Band bottom of a simple cubic array of quantum dots with space group P4₃32

A particle in the infinite continuum has H = −∇²/(4π²) + V. The cell is spanned by perpendicular vectors of length 1. With centres in fractional coordinates, V = −4 in cubes of side 0.24 (parallel to the axes) centred at (0.05, 0.45, 0.55), (0.2, 0.7, 0.8), (0.3, 0.3, 0.3), (0.45, 0.55, 0.05), (0.55, 0.05, 0.45), (0.7, 0.8, 0.2), (0.8, 0.2, 0.7) and (0.95, 0.95, 0.95); and V = 0 elsewhere. Bound its least energy E₀.

Bounds are rounded outwards (lower ones down, upper ones up), and each term in a sum's upper bound is rounded up. Percentage widths come from the printed numbers.

The cubes fill f = 8×0.24³ ≈ 0.110592 of the cell. So ⟨V⟩ ≈ −0.44237, its variance is σ² ≈ 1.5738, and −4 ≤ E₀ ≤ −0.442. Wave vectors are listed in the reciprocal basis, so exp(2πi G·r) is periodic for integers G = (h, j, l), and |G|² = h² + j² + l². The ground state is periodic, and every wave but the constant has kinetic energy t = |G|² ≥ 1. Temple's bound fails, since 1 − 4 doesn't exceed ⟨V⟩. Capping all those t at 1 lowers H to 1 + V minus the projector on the constant. So E is a lower bound if 1 + V − E is positive, with harmonic mean at least 1. At E = −3.141 that mean is 1/(0.110592/0.141 + 0.889408/4.141) ≈ 1.0009.

The Fourier coefficients are V(G) = V f F S, where F is the product of sin x/x at x = π × side × each Cartesian component of G, and S is the mean of exp(−2πi G·r) over the centres. Let w sum |V(G)|² over a set of equivalent G, so that by Parseval the w total σ². Among the first shells, it vanishes for (1, 0, 0), (2, 0, 0) and (3, 0, 0). Off the constant, H ≥ t − 4, so by the Schur complement any E below −3 with Σ w/(t − 4 − E) ≤ ⟨V⟩ − E is a lower bound. Try E = −3.001, with F and w calculated from unrounded values:

G | count | t | F | S | w | w/(t − 0.999) ≤
(1, 1, 0) | 12 | 2 | 0.824 | 0.294i | 0.1378 | 0.1377
(1, 1, 1) | 8 | 3 | 0.748 | 0.415 + 0.415i | 0.3026 | 0.1513
(2, 1, 0) | 24 | 5 | 0.601 | 0.189 | 0.0604 | 0.0151
(2, 1, 1) | 24 | 6 | 0.546 | −0.173 | 0.0417 | 0.0084
(2, 2, 0) | 12 | 8 | 0.438 | 0.655 | 0.1930 | 0.0276
(2, 2, 1) | 24 | 9 | 0.398 | −0.300 + 0.300i | 0.1333 | 0.0167

The remaining 0.705, or 45% of σ², has t ≥ 10 and adds at most 0.0784. The total, 0.4352, is under ⟨V⟩ − E ≥ 2.5586, so E₀ ≥ −3.001, which beats −3.141.

Now keep all waves below t = Λ, and write [g] for a function's matrix in them. Schur's bound subtracts ([V²] − [V]²)/(Λ − 4 − E) from [V]. Capping the kinetic energy at Λ replaces [V] by [1/(Λ + V − E)]⁻¹ − Λ + E, since a positive g is at least [1/g]⁻¹. Either way, E is a lower bound if t plus that matrix has no eigenvalue below E.

waves | Λ | Ritz (upper) | Schur | capped | width/(⟨V⟩ − E₀) | time
1 | 1 | −0.44 | −3.52 | −3.15 | 682% | 7 ms
19 | 3 | −0.51 | −2.25 | −1.82 | 329% | 5 ms
57 | 6 | −0.66 | −1.41 | −1.18 | 131% | 11 ms
147 | 11 | −0.78 | −1.00 | −0.95 | 43% | 61 ms
389 | 21 | −0.834 | −0.891 | −0.886 | 13% | 0.7 s
1021 | 40 | −0.840 | −0.864 | −0.862 | 5.5% | 11 s

So −0.862 ≤ E₀ ≤ −0.840. The table's percentages take ⟨V⟩ − E₀ as 0.39763. From 147 waves on, the width falls about as Λ^−1.6. The Ritz state has kinetic energy 0.55, and 35% of its weight in the cubes, which fill 11%.

Second-order perturbation theory has Σw/t ≈ 0.0689 + 0.1009 + 0.0121 + 0.0070 + 0.0241 + 0.0148, plus at most 0.0705. Its energy, in [−0.741, −0.670], is provably too high.

At other strengths:

V scaled by | ⟨V⟩ | capped, one wave | E₀ from 389 waves
−1 | 0.442 | 0.090 | [0.268, 0.280]
0.25 | −0.111 | −0.333 | [−0.1298, −0.1280]
1 | −0.442 | −3.141 | [−0.886, −0.834]
4 | −1.769 | −15.118 | [−9.57, −8.73]